Anticommuting sets for the transverse-field Ising model on an infinite ladder with crossed diagonals

Each site has a spin ½ with Pauli matrices X, Y, Z, and a string is a product of these. H is the sum of h over all shifts of the site numbers by multiples of 2. Enclose the ground-state energy per cell, e₀, for
  (a) h = −2Z₁Z₂ − 2Z₁Z₃ − 2Z₁Z₄ − 2Z₂Z₃ − 2Z₂Z₄ − X₁ − X₂
  (b) h = Z₁Z₂ + Z₁Z₃ + Z₁Z₄ + 3Z₂Z₃ + 3Z₂Z₄ − 3X₁ − 2X₂
  (c) h = −Z₁Z₂ + 2Z₁Z₃ − Z₁Z₄ − Z₂Z₃ + 2Z₂Z₄ − 4X₁ − 4X₂

Bounds are rounded outwards (lower ones down, upper ones up). Percentages come from the rounded numbers as printed.

(a) Giving each term its own lowest eigenvalue, e₀ ≥ −12. After averaging the state over shifts, a string and its shifts have the same mean. These terms anticommute:
  Z₁Z₂ with X₁, X₂
  Z₁Z₃ with X₁, X₃
  Z₁Z₄ with X₁, X₄
  Z₂Z₃ with X₂, X₃
  Z₂Z₄ with X₂, X₄
A sum Σ aP of mutually anticommuting strings squares to Σ a², so it is at least −√(Σ a²). Splitting the terms into such groups,
  −X₁ − 2Z₁Z₂ ≥ −√(1 + 4) = −√5
  −X₂ − 2Z₂Z₃ ≥ −√(1 + 4) = −√5
  −2Z₁Z₃ − 2Z₁Z₄ − 2Z₂Z₄ ≥ −6 (term by term)
and e₀ ≥ −6 − 2√5 ≥ −10.4722.

Putting a = ⟨P⟩ gives Σ⟨P⟩² ≤ 1 on any such set. These inequalities can be added with weights, even where the sets overlap. The weighted sets
  2 × {Z₁Z₂, X₁}
  2 × {Z₁Z₃, X₁}
  2 × {Z₂Z₃, X₂}
  1 × {Z₁Z₄, X₁}
  1 × {Z₁Z₄, X₄}
  2 × {Z₂Z₄, X₂}
add up to 2⟨Z₁Z₂⟩² + 2⟨Z₁Z₃⟩² + 2⟨Z₁Z₄⟩² + 2⟨Z₂Z₃⟩² + 2⟨Z₂Z₄⟩² + 5⟨X₁⟩² + 5⟨X₂⟩² ≤ 10. By Cauchy–Schwarz, with each squared coupling divided by its coefficient in that sum,
  ⟨h⟩² ≤ 10·(4/2 + 4/2 + 4/2 + 4/2 + 4/2 + 1/5 + 1/5) = 104,
so e₀ ≥ −2√26 ≥ −10.1981.

For an upper bound, take the uniform mixture with Z₁Z₂ = Z₁Z₃ = 1, repeated every two sites. Only products of the fixed strings have nonzero means, so ⟨Z₁Z₄⟩ = ⟨Z₂Z₃⟩ = ⟨Z₂Z₄⟩ = 1, ⟨X₁⟩ = ⟨X₂⟩ = 0. This gives ⟨h⟩ = −2 − 2 − 2 − 2 − 2 = −10.

Hence −10.1981 ≤ e₀ ≤ −10, a gap of 2.0% of the trial energy's depth below the spectrum's mean (at 0). A ring of 12 sites gives −10.100 (uncertified).

(b) Term by term, e₀ ≥ −14. Grouping the terms,
  −2X₂ + 3Z₂Z₄ ≥ −√(4 + 9) = −√13
  −3X₃ + 3Z₂Z₃ ≥ −√(9 + 9) = −3√2
  Z₁Z₂ + Z₁Z₃ + Z₁Z₄ ≥ −3 (term by term)
and e₀ ≥ −3 − 3√2 − √13 ≥ −10.8482.

The weighted sets
  1 × {Z₁Z₂, X₁}
  1 × {Z₁Z₃, X₁}
  1 × {Z₂Z₃, X₂}
  2 × {Z₂Z₃, X₃}
  1 × {Z₁Z₄, X₁}
  3 × {Z₂Z₄, X₂}
add up to ⟨Z₁Z₂⟩² + ⟨Z₁Z₃⟩² + ⟨Z₁Z₄⟩² + 3⟨Z₂Z₃⟩² + 3⟨Z₂Z₄⟩² + 5⟨X₁⟩² + 4⟨X₂⟩² ≤ 9. By Cauchy–Schwarz,
  ⟨h⟩² ≤ 9·(1 + 1 + 1 + 9/3 + 9/3 + 9/5 + 4/4) = 531/5,
so e₀ ≥ −10.3054.

For an upper bound, take these blocks side by side (unnormalized, with Z = 1 on ↑), repeated every four sites:
  2|↑↑⟩ + |↑↓⟩ + 7|↓↑⟩ + 2|↓↓⟩ on sites 1 and 3, with ⟨X₁⟩ = ⟨X₃⟩ = 16/29, ⟨Z₁⟩ = −24/29, ⟨Z₃⟩ = 24/29, ⟨Z₁Z₃⟩ = −21/29
  |↑↑⟩ + 7|↑↓⟩ + |↓↓⟩ on sites 4 and 6, with ⟨X₄⟩ = ⟨X₆⟩ = 14/51, ⟨Z₄⟩ = 49/51, ⟨Z₆⟩ = −49/51, ⟨Z₄Z₆⟩ = −47/51
A term's mean is the product of its parts' means in the blocks. The terms of h and of its shift by 2 give e₀ ≤ [(−24/29)·(−49/51) − 21/29 + (−24/29)·(49/51) + 3·(−49/51)·(24/29) + 3·(−49/51)·(49/51) − 3·(16/29) − 2·(14/51) + (24/29)·(49/51) + (24/29)·(−24/29) + (24/29)·(−49/51) + 3·(49/51)·(−24/29) + 3·(−47/51) − 3·(16/29) − 2·(14/51)]/2 ≤ −8.0611.

Hence −10.3054 ≤ e₀ ≤ −8.0611, a gap of 28% of the trial energy's depth below the spectrum's mean (at 0). A ring of 12 sites gives −8.104.

(c) Term by term, e₀ ≥ −15. Grouping the terms,
  −4X₁ + 2Z₁Z₃ ≥ −√(16 + 4) = −2√5
  −4X₂ + 2Z₂Z₄ ≥ −√(16 + 4) = −2√5
  −Z₁Z₂ − Z₂Z₃ − Z₁Z₄ ≥ −3 (term by term)
and e₀ ≥ −3 − 4√5 ≥ −11.9443.

The weighted sets
  2 × {Z₁Z₂, X₁}
  4 × {Z₁Z₃, X₁}
  2 × {Z₂Z₃, X₂}
  1 × {Z₁Z₄, X₁}
  1 × {Z₁Z₄, X₄}
  4 × {Z₂Z₄, X₂}
add up to 2⟨Z₁Z₂⟩² + 4⟨Z₁Z₃⟩² + 2⟨Z₁Z₄⟩² + 2⟨Z₂Z₃⟩² + 4⟨Z₂Z₄⟩² + 7⟨X₁⟩² + 7⟨X₂⟩² ≤ 14. By Cauchy–Schwarz,
  ⟨h⟩² ≤ 14·(1/2 + 4/4 + 1/2 + 1/2 + 4/4 + 16/7 + 16/7) = 113,
so e₀ ≥ −√113 ≥ −10.6302.

For an upper bound, take these blocks side by side, repeated every four sites:
  |↑↑⟩ + 2|↑↓⟩ + |↓↑⟩ + |↓↓⟩ on sites 1 and 3, with ⟨X₁⟩ = ⟨X₃⟩ = 6/7, ⟨Z₁⟩ = 3/7, ⟨Z₃⟩ = ⟨Z₁Z₃⟩ = −3/7
  |↑↑⟩ + 2|↑↓⟩ + |↓↑⟩ + |↓↓⟩ on sites 4 and 6, with ⟨X₄⟩ = ⟨X₆⟩ = 6/7, ⟨Z₄⟩ = 3/7, ⟨Z₆⟩ = ⟨Z₄Z₆⟩ = −3/7
The terms of h and of its shift by 2 give e₀ ≤ [−(3/7)·(−3/7) + 2·(−3/7) − (3/7)·(3/7) − (−3/7)·(−3/7) + 2·(−3/7)·(3/7) − 4·(6/7) − 4·(6/7) − (−3/7)·(3/7) + 2·(−3/7)·(3/7) − (−3/7)·(−3/7) − (3/7)·(3/7) + 2·(−3/7) − 4·(6/7) − 4·(6/7)]/2 = −405/49 ≤ −8.2653.

Hence −10.6302 ≤ e₀ ≤ −8.2653, a gap of 29% of the trial energy's depth below the spectrum's mean (at 0). A ring of 12 sites gives −8.638.